# Onsager's bound, improved by the squares of the random-phase approximation: 4 electrons in 3 orbitals of nitric acid with its H–O1–N–O3 dihedral at 180°

Nitric acid (HNO₃, SMILES O[N+](=O)[O-], with its heavy atoms numbered from the left), turned about its O1–N bond so that the dihedral H–O1–N–O3 is 180° (from 0°). Bond lengths in Å: N–O3 1.19; N–O4 1.17. We keep 4 electrons in 3 delocalized RHF/6-31G orbitals, named by their main parts, and freeze the other 28. Filled in the mean field: 1 = p(N) + p(O3) + p(O4), 2 = p(O3) − p(O4). Empty: 3 = p(N) − p(O3) − p(O4). The exchange integrals (pq|pq) listed below are rounded up, to keep the repulsion positive.

H = Σ h_pq E_pq + ½ Σ (pq|rs) (E_pq E_rs − δ_qr E_ps), where E_pq = a†_p↑ a_q↑ + a†_p↓ a_q↓. It is defined by these rounded integrals, in units of 5 millihartree, with h_pq = h_qp and (pq|rs) = (qp|rs) = (rs|pq). Any others are zero.
h11 = −410, h22 = −350, h33 = −315, h12 = 1, h13 = −14, h23 = −1
(11|11) = 103, (11|22) = 89, (11|33) = 104, (22|22) = 101, (22|33) = 92, (33|33) = 109
(12|12) = 29, (13|13) = 28, (23|23) = 30
(11|12) = −1, (11|13) = 13, (11|23) = 2, (22|13) = −13, (22|23) = −1, (33|12) = 1, (33|13) = 13
(12|13) = 1, (12|23) = −28

Proved bounds are rounded outwards, the gaps between them come from the printed numbers, and a number after “at most” is rounded up. Means, estimates and other approximate numbers below are rounded one at a time, so a list of them can miss its exact total in the last digit, and one that shows as zero may just be small. The bounds and gains that are used to compare choices come from unrounded coefficients, so a proof with rounded ones can differ from them. Choices that are combined are tuned again together, so their gains do not simply add.

The aim is to bound the lowest energy E of 4 electrons from below, by writing H as nonnegative operators plus a one-electron operator. Write E12 for E_pq with p = 1 and q = 2, n1 = E11, T12 = E12 + E21 and |A|² = A†A.

## The repulsion as a sum of squares

Measure the densities from their mean-field values: δn1 = n1 − 2, δn2 = n2 − 2 and δn3 = n3. Let X_pq be δn_p for p = q and T_pq for p < q, and W = ½ Σ (pq|rs) X_pq X_rs, summed over p ≤ q and r ≤ s. Then H − W = Σ h_pq E_pq + J − S. Here J is the mean field's Hartree potential less its Hartree energy, and S = ½ Σ (pr|rq) E_pq is the self-interaction:
J = −764 + 384 n1 + 380 n2 + 392 n3 − 2 T12 + 2 T23
S = 80 n1 + 80 n2 + 83.5 n3 − 0.5 T12 − T13

Completing the square in each X in turn (a Cholesky factorization) writes W as a sum of squares of Hermitian operators, whose weights are all positive: δn1 52, δn2 12, δn3 1.9, T12 14, T13 0.44, T23 0.69. Dropping W, as Onsager did, leaves
H ≥ −764 − 106 n1 − 50 n2 − 6.5 n3 − 0.5 T12 − 13 T13 + T23
A one-electron operator is least when the lowest eigenvectors of its matrix are filled with two electrons each. Its eigenvalues, rounded down, are −107.68, −50.03 and −4.81, so E ≥ −764 − 2·107.68 − 2·50.03 = −1079.42. Here and below, weights and slacks are shown rounded, but the weights' signs and the bounds on the eigenvalues were checked in exact arithmetic.

## A trial state

H is small enough to diagonalize numerically, so we use the ground state and its energy to choose a short trial state, allowing up to seven configurations and 26 determinants in all. For an upper bound, mix these configurations, where |↑2↓⟩ means a†_1↑ a†_2↑ a†_2↓ a†_3↓ acting on the vacuum, and so on:
φ1 = |220⟩
φ2 = |202⟩
φ3 = |022⟩
φ4 = |↑2↓⟩ − |↓2↑⟩
The determinant |220⟩ has the energy −2·410 − 2·350 + 103 + 101 + 4·89 − 2·29 = −1018. By the Slater–Condon rules, the lower triangle of ⟨φi|H + 1018|φj⟩ is
φ1: 0
φ2: 30, 140
φ3: 28, 29, 206
φ4: 2, 56, 2, 258
Take ψ = 50 φ1 − 10 φ2 − 5 φ3 + 2 φ4. Then ⟨ψ|H + 1018|ψ⟩ = −22798 and ⟨ψ|ψ⟩ = 2633, so E ≤ −1018 − 22798/2633 ≤ −1026.65.

## Where the slack is

Dropping W treats every X as if it could stay at zero. But in |220⟩ a transition density T_ia, from an orbital i to an emptier orbital a, has ⟨T_ia²⟩ = n_i − n_a, so the loss should be near ½ Σ (n_i − n_a)(ia|ia) = 28 + 30 = 58. The bounds are in fact about 52.77 apart, of which ⟨W⟩ in ψ is 45.62, and 7.14 is the one-electron operator's mean in ψ above its minimum. Rounding accounts for the remaining 0.01.

## Squares that nearly vanish on the ground state

The de-excitation E_ia gives zero on the mean-field state, so a square built around it wastes little. With a little T_ia added, w E_ia + c T_ia = (w + c) E_ia + c E_ai has the form of an annihilation operator of the random-phase approximation. For any C = Σ c_pq X_pq and w > 0,
|w E_ia + C|²/w = w E_ai E_ia + ½ (T_ia C + C T_ia) + C²/w + ½ [E_ai − E_ia, C].
The two middle terms come out of W. The commutator is a one-electron operator, by [E_pq, E_rs] = δ_qr E_ps − δ_ps E_rq. The first term has to be paid for by the gap between the two orbitals' levels, which are the coefficients of n_i and n_a in the bound on H above. The operator E_ai E_ia is at most 2, and vanishes if a is empty or i is full, so for any split w = u + v with u, v ≥ 0,
2u (2 − n_i) + 2v n_a − w E_ai E_ia ≥ 0.
Subtracting this from H raises level i by 2u and lowers level a by 2v. For an estimate take C = c T_ia alone. It uses up the term ½ K T_ia² of W, where K = (ia|ia), when c + c²/w = K/2, and its commutator c (n_a − n_i) then gains c for each electron that i has more than a. The levels meet when 2w + 2c reaches their gap Δ, which gives c = KΔ/(2K + 2Δ).

| excitation i → a | K | Δ | c | w | estimated gain |
| --- | --- | --- | --- | --- | --- |
| 1 → 3 | 28 | 99.5 | 10.93 | 38.8 | 21.9 |
| 2 → 3 | 30 | 43.5 | 8.9 | 12.9 | 17.8 |

Excitations that share an orbital have to share its distance from the Fermi level, so begin with the best set that share none, leaving out any that gains under a tenth as much as the largest. That is 1 → 3 alone, for an estimated gain of 21.9. Once T_ia² is used up, W can stay positive only if its other terms with T_ia go too. So each further X_pq enters C with about (ia|pq)/(1 + 2c/w), less whatever any other squares already take of that coupling. Since all the levels have to fit around one Fermi level, we take w and its split into u and v from a numerical optimization of every coefficient, and then tune them to suit this rule for C.

For 1 → 3 take u = 17 and v = 0:
68 − 34 n1 − 17 E31E13 ≥ 0
|17 E13 + C13|²/17 ≥ 0, with C13 = 9.11 T13 + 6.3 δn1 − 6.3 δn2 + 6.3 δn3 + 0.5 T12
½ [E31 − E13, C13] = −9.11 n1 + 9.11 n3 + 0.25 T23

Subtract all these nonnegative operators from H. An exact Cholesky factorization confirms that what remains of W is still a sum of squares. Its terms in the T_ia² are roughly
0.0081 T13² + 15 T23²
Dropping it leaves
H ≥ −832 − 62.89 n1 − 50 n2 − 15.61 n3 − 0.5 T12 − 13 T13 + 0.75 T23
Its eigenvalues, rounded down, are −66.24, −50.02 and −12.26, so E ≥ −832 − 2·66.24 − 2·50.02 = −1064.52.

The lower bound is at most 37.87 below the upper bound. Evaluating each nonnegative part in ψ shows where that slack lies.

| part | slack |
| --- | --- |
| the bound on E31E13 | 0.32 |
| the square for 1 → 3 | 6.41 |
| what remains of W | 22.51 |
| the one-electron part | 8.62 |
| rounding of the total and of the rows above | 0.01 |

## What to add next

- A square for another excitation takes its exchange integral out of W, but competes for the same gaps.
- The bound on E_ai E_ia is loose when both electrons have moved from i to a. Squares of pair operators can put that slack to use. A plain square leaves a loss of K − 2c = K²/(K + Δ), which is roughly twice the pair's true correlation energy, so they should win back about half of that.
- Any sum q of the δn is an integer, so q(q + 1) ≥ 0 and q(q − 1) ≥ 0. Subtracting a multiple of the first spends some of W to lower those orbitals' levels, and of the second to raise them, which can leave more room for u and v.
- A leftover term in T_ia lets the one-electron part mix i and a without paying any repulsion. Centring the squares on another density adds that density's potential, which can cancel the term.

With every coefficient optimized numerically, the inequalities used so far would give about −1064.35. The table has a selection of candidates. The last column is how much each candidate would add to that, optimized in the same way (computed, not proved).

| candidate | evidence | gain |
| --- | --- | --- |
| a square for 2 → 3 | what remains of W's T23² term is 18.3 in ψ, and level 3 is now 34.4 above level 2 | 19.85 |
| pair squares for 1 → 3 | ½ K²/(K + Δ) ≈ 3.07 | 2.77 |
| a downward shift of level 2 | now at −50.0 | 0.00 |
| an upward shift of level 3 | now at −15.6 | 0.10 |
| new centres | T13 has the coefficient −13.0, and level 3 is now 47.3 above level 1 | 8.43 |

Go through the best candidates in order of gain, keeping each that still adds enough to those already kept, up to three now and two more in a second and last round. What counts as enough is set afresh in each round, from its best gain and the distance to the upper bound. Take a square for 2 → 3 and new centres, for a bound of about −1038.42.

After that the others would add: pair squares for 1 → 3, 2.14; a downward shift of level 2, 0.70; an upward shift of level 3, 0.32.

Take pair squares for 1 → 3 as well, for a bound of about −1036.28.

## The improved proof

Start again from Onsager's form of H, with new weights and with operators D in place of the C. The weights are found as before, and the D follow the same rule as the C. With that rule and the rounding, the proof can fall short of the optimized bound.

With the pair operator P_p = a_p↓ a_p↑, the bound on E_ai E_ia still holds after subtracting 2u |P_i†|² + 2v |P_a|². Put in their place 2u |P_i† + t P_a†|² + 2v |P_a + t P_i|², which nearly vanish if −t is near the amplitude for moving the pair from i to a. Since 2 (P_a†P_i + P_i†P_a) = T_ia² − 2 E_ai E_ia + n_a − n_i, 2|P_i|² ≤ n_i and 2|P_a†|² ≤ 2 − n_a, that gives
2u (2 − n_i) + 2v n_a + ½ s (T_ia² + n_a − n_i) + u t² (2 − n_a) + v t² n_i − w E_ai E_ia ≥ 0,
where s = 2 (u + v) t and w = u + v + s. We round u t² and v t² up.

For 1 → 3 take u = 33.2, v = 0 and s = 10, so that t ≈ 0.15:
134.32 − 71.4 n1 + 4.24 n3 + 5 T13² − 43.2 E31E13 ≥ 0
|43.2 E13 + D13|²/43.2 ≥ 0, with D13 = 7.64 T13 + 9.6 δn1 − 9.6 δn2 + 9.6 δn3 + 0.7 T12
½ [E31 − E13, D13] = −7.64 n1 + 7.64 n3 + 0.35 T23

For 2 → 3 take u = 10.6 and v = 0:
42.4 − 21.2 n2 − 10.6 E32E23 ≥ 0
|10.6 E23 + D23|²/10.6 ≥ 0, with D23 = 8.37 T23 + 0.8 δn1 − 0.4 δn2 − 10.8 T12
½ [E32 − E23, D23] = −8.37 n2 + 8.37 n3 − 5.4 T13 − 0.2 T23

To recentre, replace each X by X − x in the D and in what remains of W, and each E_ia in its square by E_ia − x_ia/2. These squares stay nonnegative, and the commutators don't change. The x are tuned numerically along with the weights, and x_ia tends to have the opposite sign to the leftover coefficient of T_ia:
−0.04 for δn1, −0.2 for δn2, 0.24 for δn3, −0.04 for T12, 0.06 for T13, −0.06 for T23
The old squares minus the new ones is linear in the X, and joins the one-electron part. It is Σ (pq|rs) x_pq (X_rs − ½ x_rs) + ½ Σ (w − 2s) x_ia (T_ia − ½ x_ia). That comes to
−3.60122 + 3.74 n1 − 2.4 n2 + 4.34 n3 + 0.86 T12 + 7.536 T13 − 0.878 T23

Subtract all these nonnegative operators from H. An exact Cholesky factorization confirms that what remains of W is still a sum of squares. Its terms in the T_ia² are roughly
0.0089 T13² + 0.021 T23²
Dropping it leaves
H ≥ −944.32122 − 23.22 n1 − 22.83 n2 − 22.41 n3 + 0.36 T12 − 0.064 T13 − 0.028 T23
Its eigenvalues, rounded down, are −23.44, −22.64 and −22.4, so E ≥ −944.32122 − 2·23.44 − 2·22.64 = −1036.48122.

The lower bound is at most 9.84 below the upper bound. Evaluating each nonnegative part in ψ shows where that slack lies.

| part | slack |
| --- | --- |
| the bound on E31E13 | 0.18 |
| the square for 1 → 3 | 1.27 |
| the bound on E32E23 | 0.81 |
| the square for 2 → 3 | 6.02 |
| what remains of W | 1.45 |
| the one-electron part | 0.10 |
| rounding of the total and of the rows above | 0.01 |

## Result

So, rounding outwards, −1036.49 ≤ E ≤ −1026.65 is proved for this Hamiltonian. The window is 9.84 wide (about 49 millihartree), against the 8.65 by which the upper bound lies below the mean-field determinant. Diagonalizing in floating point gives E ≈ −1026.69, which isn't part of the proof.

# The same method for 6 electrons in 6 orbitals of the molecule CB=CC with its C3–C4 bond stretched to 2.40 Å

The molecule C₃H₇B (SMILES CB=CC, with its heavy atoms numbered from the left), with its C3–C4 bond stretched from 1.51 to 2.40 Å. Bond lengths in Å: B–C3 1.39; C4–H11 1.09. We keep 6 electrons in 6 localized RHF/cc-pVDZ orbitals, and freeze the other 24. Filled in the mean field: 1 = σ(C4–H11), 2 = σ(C3–C4), 3 = π(B–C3). Empty: 4 = σ*(C3–C4), 5 = π*(B–C3), 6 = σ*(C4–H11). The exchange integrals (pq|pq) listed below are rounded up, to keep the repulsion positive.

H = Σ h_pq E_pq + ½ Σ (pq|rs) (E_pq E_rs − δ_qr E_ps), where E_pq = a†_p↑ a_q↑ + a†_p↓ a_q↓. It is defined by these rounded integrals, in millihartree, with h_pq = h_qp and (pq|rs) = (qp|rs) = (rs|pq). Any others are zero.
h11 = −2355, h22 = −2059, h33 = −1708, h44 = −1918, h55 = −1325, h66 = −1462, h12 = −68, h14 = 53, h16 = −132, h24 = 5, h26 = −28, h35 = 226, h46 = 59
(11|11) = 702, (11|22) = 319, (11|33) = 172, (11|44) = 375, (11|55) = 163, (11|66) = 635, (22|22) = 438, (22|33) = 318, (22|44) = 452, (22|55) = 303, (22|66) = 315, (33|33) = 433, (33|44) = 319, (33|55) = 421, (33|66) = 169, (44|44) = 508, (44|55) = 303, (44|66) = 373, (55|55) = 451, (55|66) = 160, (66|66) = 628
(12|12) = 15, (14|14) = 23, (16|16) = 152, (23|23) = 14, (24|24) = 153, (25|25) = 13, (26|26) = 12, (34|34) = 12, (35|35) = 113, (36|36) = 1, (45|45) = 12, (46|46) = 20
(11|12) = −5, (11|14) = 3, (11|16) = 4, (11|24) = −119, (11|26) = 25, (11|35) = −21, (11|46) = −5, (22|12) = 19, (22|14) = −20, (22|16) = 55, (22|24) = 19, (22|26) = −1, (22|35) = −74, (22|46) = −7, (33|12) = 8, (33|14) = −10, (33|16) = 12, (33|24) = 104, (33|26) = −4, (33|35) = −47, (33|46) = −7, (44|12) = 16, (44|14) = −17, (44|16) = 82, (44|24) = −5, (44|26) = −2, (44|35) = −87, (44|46) = −2, (55|12) = 7, (55|14) = −9, (55|16) = 11, (55|24) = 101, (55|26) = −4, (55|35) = −9, (55|46) = −7, (66|12) = −7, (66|14) = 4, (66|16) = −9, (66|24) = −119, (66|26) = 20, (66|35) = −21
(12|14) = −17, (12|16) = 14, (12|24) = −4, (12|26) = 7, (12|35) = −1, (12|46) = −12, (14|16) = −9, (14|24) = 2, (14|26) = −10, (14|35) = 3, (14|46) = 17, (16|24) = −40, (16|26) = −10, (16|35) = −6, (16|46) = 6, (23|25) = −10, (23|34) = 11, (23|36) = −1, (23|45) = −11, (24|26) = −5, (24|35) = −43, (24|46) = −6, (25|34) = −10, (25|45) = 11, (26|35) = 3, (26|46) = −14, (34|45) = −11, (35|46) = 2

The aim is to bound the lowest energy E of 6 electrons from below, by writing H as nonnegative operators plus a one-electron operator.

## The repulsion as a sum of squares

Measure the densities from their mean-field values: δn1 = n1 − 2, δn2 = n2 − 2, δn3 = n3 − 2, δn4 = n4, δn5 = n5 and δn6 = n6. Then H − W = Σ h_pq E_pq + J − S.
J = −6382 + 2386 n1 + 2150 n2 + 1846 n3 + 2292 n4 + 1774 n5 + 2238 n6 + 44 T12 − 54 T14 + 142 T16 + 8 T24 + 40 T26 − 284 T35 − 38 T46
S = 446 n1 + 322.5 n2 + 286.5 n3 + 364 n4 + 294.5 n5 + 406.5 n6 + 3 T12 − 6 T14 + 9.5 T16 + 2.5 T24 + 13 T26 − 38.5 T35 − 8 T46

Completing the square in each X in turn (a Cholesky factorization) writes W as a sum of squares of Hermitian operators, whose weights are all positive: δn1 351, δn2 147, δn3 97, δn4 19, δn5 21, δn6 25, T12 6.3, T14 1.8, T16 45, T23 7.0, T24 31, T25 2.9, T26 1.9, T34 1.3, T35 23, T36 0.37, T45 0.54, T46 0.18. Dropping W, as Onsager did, leaves
H ≥ −6382 − 415 n1 − 231.5 n2 − 148.5 n3 + 10 n4 + 154.5 n5 + 369.5 n6 − 27 T12 + 5 T14 + 0.5 T16 + 10.5 T24 − T26 − 19.5 T35 + 29 T46
Its eigenvalues, rounded down, are −419, −228.1, −149.8, 8.1, 155.7 and 371.8, so E ≥ −6382 − 2·419 − 2·228.1 − 2·149.8 = −7975.8.

## A trial state

H is small enough to diagonalize numerically, so we use the ground state and its energy to choose a short trial state, allowing up to seven configurations and 26 determinants in all. For an upper bound, mix these configurations, where |2↑↓↑↓0⟩ means a†_1↑ a†_1↓ a†_2↑ a†_3↓ a†_4↑ a†_5↓ acting on the vacuum, and so on:
φ1 = |222000⟩
φ2 = |202200⟩
φ3 = |220020⟩
φ4 = |022002⟩
φ5 = |2↑↓↑↓0⟩ − |2↑↓↓↑0⟩ − |2↓↑↑↓0⟩ + |2↓↑↓↑0⟩
φ6 = |200220⟩
φ7 = |↑↑2↓0↓⟩ − 2|↑↓2↑0↓⟩ + |↑↓2↓0↑⟩ + |↓↑2↑0↓⟩ − 2|↓↑2↓0↑⟩ + |↓↓2↑0↑⟩
The determinant |222000⟩ has the energy −2·2355 − 2·2059 − 2·1708 + 702 + 438 + 433 + 4·319 + 4·172 + 4·318 − 2·15 − 2·14 = −7493. By the Slater–Condon rules, the lower triangle of ⟨φi|H + 7493|φj⟩ is
φ1: 0
φ2: 153, 568
φ3: 113, 0, 690
φ4: 152, 0, 0, 1688
φ5: 106, 42, 42, 0, 1966
φ6: 0, 113, 153, 0, 106, 1252
φ7: −240, −168, 0, −168, 36, 0, 14988
Take ψ = 100 φ1 − 24 φ2 − 15 φ3 − 9 φ4 − 4 φ5 + 4 φ6 + φ7. Then ⟨ψ|H + 7493|ψ⟩ = −813722 and ⟨ψ|ψ⟩ = 10974, so E ≤ −7493 − 813722/10974 ≤ −7567.1.

## Where the slack is

Dropping W treats every X as if it could stay at zero. But in |222000⟩ a transition density T_ia, from an orbital i to an emptier orbital a, has ⟨T_ia²⟩ = n_i − n_a, so the loss should be near ½ Σ (n_i − n_a)(ia|ia) = 23 + 152 + 153 + 13 + 12 + 12 + 113 + 1 = 479. The bounds are in fact about 408.7 apart, of which ⟨W⟩ in ψ is 349.6, and 59.0 is the one-electron operator's mean in ψ above its minimum. Rounding accounts for the remaining 0.1.

## Squares that nearly vanish on the ground state

| excitation i → a | K | Δ | c | w | estimated gain |
| --- | --- | --- | --- | --- | --- |
| 1 → 4 | 23 | 425 | 11 | 202 | 22 |
| 1 → 6 | 152 | 784.5 | 63.7 | 329 | 127 |
| 2 → 4 | 153 | 241.5 | 47 | 74 | 94 |
| 2 → 5 | 13 | 386 | 6.3 | 187 | 13 |
| 2 → 6 | 12 | 601 | 6 | 295 | 12 |
| 3 → 4 | 12 | 158.5 | 5.6 | 74 | 11 |
| 3 → 5 | 113 | 303 | 41.2 | 110 | 82 |
| 3 → 6 | 1 | 518 | 0.5 | 259 | 1 |

Excitations that share an orbital have to share its distance from the Fermi level, so begin with the best set that share none, leaving out any that gains under a tenth as much as the largest. That is 1 → 6, 2 → 4 and 3 → 5, for an estimated gain of 303. Once T_ia² is used up, W can stay positive only if its other terms with T_ia go too. So each further X_pq enters C with about (ia|pq)/(1 + 2c/w), less whatever any other squares already take of that coupling.

For 1 → 6 take u = 120 and v = 140:
480 − 240 n1 + 280 n6 − 260 E61E16 ≥ 0
|260 E16 + C16|²/260 ≥ 0, with C16 = 61.1 T16 − 3 δn1 + 37.3 δn2 + 12.1 δn3 + 54.5 δn4 + 11.9 δn5 − 11.9 δn6 + 9.4 T12 − 6 T14 − 19.9 T24 − 7 T26 − 3.4 T35 + 3.9 T46
½ [E61 − E16, C16] = −61.1 n1 + 61.1 n6 + 3.5 T12 − 1.95 T14 + 4.45 T16 + 4.7 T26 − 3 T46

For 2 → 4 take u = 48 and v = 12:
192 − 96 n2 + 24 n4 − 60 E42E24 ≥ 0
|60 E24 + C24|²/60 ≥ 0, with C24 = 42.7 T24 − 51.4 δn1 + 5.8 δn2 + 41.5 δn3 − 4 δn4 + 42.6 δn5 − 52 δn6 − 1.1 T12 + 0.6 T14 − 4.6 T16 − 2.4 T26 − 8.2 T35 − 2.1 T46
½ [E42 − E24, C24] = −42.7 n2 + 42.7 n4 − 0.3 T12 − 0.55 T14 + 4.9 T24 + 1.05 T26 − 1.2 T46

For 3 → 5 take u = 16 and v = 79:
64 − 32 n3 + 158 n5 − 95 E53E35 ≥ 0
|95 E35 + C35|²/95 ≥ 0, with C35 = 39.1 T35 − 19.2 δn1 − 39.2 δn2 − 19.4 δn3 − 47.5 δn4 + 1.6 δn5 − 19.5 δn6 − 0.6 T12 + 1.7 T14 − 1.2 T16 − 13 T24 + 1.2 T26 + 0.8 T46
½ [E53 − E35, C35] = −39.1 n3 + 39.1 n5 − 10.5 T35

Subtract all these nonnegative operators from H. An exact Cholesky factorization confirms that what remains of W is still a sum of squares. Its terms in the T_ia² are roughly
11 T14² + 0.17 T16² + 0.11 T24² + 6.5 T25² + 5.7 T26² + 6.0 T34² + 0.14 T35² + 0.50 T36²
Dropping it leaves
H ≥ −7118 − 113.9 n1 − 92.8 n2 − 77.4 n3 − 56.7 n4 − 42.6 n5 + 28.4 n6 − 30.2 T12 + 7.5 T14 − 3.95 T16 + 5.6 T24 − 6.75 T26 − 9 T35 + 33.2 T46
Its eigenvalues, rounded down, are −137.3, −79.6, −71.8, −66.1, −40.5 and 39.9, so E ≥ −7118 − 2·137.3 − 2·79.6 − 2·71.8 = −7695.4.

The lower bound is at most 128.3 below the upper bound.

| part | slack |
| --- | --- |
| the bound on E61E16 | 4.0 |
| the square for 1 → 6 | 10.8 |
| the bound on E42E24 | 7.0 |
| the square for 2 → 4 | 11.5 |
| the bound on E53E35 | 5.0 |
| the square for 3 → 5 | 8.5 |
| what remains of W | 64.1 |
| the one-electron part | 17.3 |
| rounding of the total and of the rows above | 0.1 |

## What to add next

With every coefficient optimized numerically, the inequalities used so far would give about −7692.3. The table has a selection of candidates. The last column is how much each candidate would add to that, optimized in the same way (computed, not proved).

| candidate | evidence | gain |
| --- | --- | --- |
| a square for 1 → 4 | what remains of W's T14² term is 21 in ψ, and level 4 is now 57 above level 1 | 8.3 |
| a square for 2 → 5 | what remains of W's T25² term is 12 in ψ, and level 5 is now 50 above level 2 | 5.7 |
| a square for 2 → 6 | what remains of W's T26² term is 11 in ψ, and level 6 is now 121 above level 2 | 9.1 |
| a square for 3 → 4 | what remains of W's T34² term is 11 in ψ, and level 4 is now 21 above level 3 | 4.5 |
| a square for 3 → 6 | what remains of W's T36² term is 1 in ψ, and level 6 is now 106 above level 3 | 0.8 |
| pair squares for 1 → 6 | ½ K²/(K + Δ) ≈ 12.3 | 10.7 |
| pair squares for 2 → 4 | ½ K²/(K + Δ) ≈ 29.7 | 14.8 |
| pair squares for 3 → 5 | ½ K²/(K + Δ) ≈ 15.3 | 12.4 |
| an upward shift of levels 2 and 4 | now at −93 and −57 | 0.0 |
| a downward shift of levels 3 and 5 | now at −77 and −43 | 0.0 |
| new centres | T35 has the coefficient −9, and level 5 is now 35 above level 3 | 11.4 |

Take pair squares for 2 → 4, pair squares for 3 → 5 and new centres, for a bound of about −7657.1.

After that the others would add: a square for 1 → 4, 13.3; a square for 2 → 5, 6.7; a square for 2 → 6, 6.8; a square for 3 → 4, 5.8; a square for 3 → 6, 0.7; pair squares for 1 → 6, 10.6; an upward shift of levels 2 and 4, 0.0; a downward shift of levels 3 and 5, 0.0.

Take a square for 1 → 4 and pair squares for 1 → 6 as well, for a bound of about −7632.5.

## The improved proof

Start again from Onsager's form of H, with new weights and with operators D in place of the C.

For 1 → 6 take u = 55, v = 164 and s = 55, so that t ≈ 0.13:
221.8 − 134.9 n1 + 354.6 n6 + 27.5 T16² − 274 E61E16 ≥ 0
|274 E16 + D16|²/274 ≥ 0, with D16 = 41.5 T16 − 5.3 δn1 + 41.6 δn2 + 14.8 δn3 + 60.7 δn4 + 14.8 δn5 − 15.3 δn6 + 10.2 T12 − 5.9 T14 − 21.2 T24 − 8.2 T26 − 3.7 T35 + 4.7 T46
½ [E61 − E16, D16] = −41.5 n1 + 41.5 n6 + 4.1 T12 − 2.35 T14 + 5 T16 + 5.1 T26 − 2.95 T46

For 2 → 4 take u = 43, v = 11 and s = 33, so that t ≈ 0.31:
180.2 − 101.4 n2 + 34.4 n4 + 16.5 T24² − 87 E42E24 ≥ 0
|87 E24 + D24|²/87 ≥ 0, with D24 = 38.8 T24 − 66.5 δn1 + 7.3 δn2 + 53.2 δn3 − 5.2 δn4 + 55 δn5 − 67.4 δn6 − 1.3 T12 + 0.6 T14 − 6.7 T16 − 3.1 T26 − 10.3 T35 − 2.8 T46
½ [E42 − E24, D24] = −38.8 n2 + 38.8 n4 − 0.3 T12 − 0.65 T14 + 6.25 T24 + 1.4 T26 − 1.55 T46

For 3 → 5 take u = 13, v = 92 and s = 37, so that t ≈ 0.18:
53 − 41.6 n3 + 202 n5 + 18.5 T35² − 142 E53E35 ≥ 0
|142 E35 + D35|²/142 ≥ 0, with D35 = 30.2 T35 − 25.9 δn1 − 49.7 δn2 − 23.7 δn3 − 60.6 δn4 + 3.2 δn5 − 26.3 δn6 − 0.5 T12 + 1.6 T14 − 1.9 T16 − 16.8 T24 + 1.5 T26 + 0.8 T46
½ [E53 − E35, D35] = −30.2 n3 + 30.2 n5 − 13.45 T35

For 1 → 4 take u = 37 and v = 0:
148 − 74 n1 − 37 E41E14 ≥ 0
|37 E14 + D14|²/37 ≥ 0, with D14 = 9 T14 + 2.9 δn1 − 11.5 δn2 − 6.4 δn3 − 8.7 δn4 − 6.1 δn5 + 3.3 δn6 − 11.1 T12 − 0.8 T16 + 0.2 T24 − 6.9 T26 + 0.4 T35 + 11.5 T46
½ [E41 − E14, D14] = −9 n1 + 9 n4 − 0.1 T12 + 5.8 T14 − 5.75 T16 − 5.55 T24 − 0.4 T46

To recentre, replace each X by X − x in the D and in what remains of W, and each E_ia in its square by E_ia − x_ia/2. The x are tuned numerically along with the weights, and x_ia tends to have the opposite sign to the leftover coefficient of T_ia:
−0.04 for δn1, −0.2 for δn2, −0.06 for δn3, 0.18 for δn4, 0.06 for δn5, 0.04 for δn6, 0.16 for T12, 0.04 for T14, −0.02 for T16, −0.04 for T24, 0.14 for T26, 0.02 for T35, −0.14 for T46
The old squares minus the new ones is linear in the X, and joins the one-electron part. It is Σ (pq|rs) x_pq (X_rs − ½ x_rs) + ½ Σ (w − 2s) x_ia (T_ia − ½ x_ia). That comes to
18.8294 + 8.26 n1 − 7.56 n2 − 11.06 n3 − 1.3 n4 − 7.64 n5 + 9.68 n6 + 3.18 T12 − 3.64 T14 − 0.38 T16 − 11.9 T24 + 4.46 T26 + 6.3 T35 − 4.6 T46

Subtract all these nonnegative operators from H. An exact Cholesky factorization confirms that what remains of W is still a sum of squares. Its terms in the T_ia² are roughly
0.16 T14² + 0.16 T16² + 0.27 T24² + 6.5 T25² + 4.3 T26² + 6.0 T34² + 0.10 T35² + 0.50 T36²
Dropping it leaves
H ≥ −6966.1706 − 147.34 n1 − 98.86 n2 − 87.76 n3 − 73.5 n4 − 85.34 n5 − 16.92 n6 − 27.52 T12 − 1.44 T14 + 0.87 T16 − 2.1 T24 − 3.04 T26 + 0.25 T35 + 29.3 T46
Its eigenvalues, rounded down, are −159.9, −87.8, −86.6, −85.9, −85.4 and −4.4, so E ≥ −6966.1706 − 2·159.9 − 2·87.8 − 2·86.6 = −7634.7706.

The lower bound is at most 67.7 below the upper bound.

| part | slack |
| --- | --- |
| the bound on E61E16 | 1.3 |
| the square for 1 → 6 | 3.7 |
| the bound on E42E24 | 1.3 |
| the square for 2 → 4 | 3.4 |
| the bound on E53E35 | 1.4 |
| the square for 3 → 5 | 1.7 |
| the bound on E41E14 | 1.2 |
| the square for 1 → 4 | 7.5 |
| what remains of W | 40.4 |
| the one-electron part | 5.8 |

## Result

So, rounding outwards, −7634.8 ≤ E ≤ −7567.1 is proved for this Hamiltonian. The window is 67.7 millihartree wide, against the 74.1 by which the upper bound lies below the mean-field determinant. Diagonalizing in floating point gives E ≈ −7571.1, which isn't part of the proof.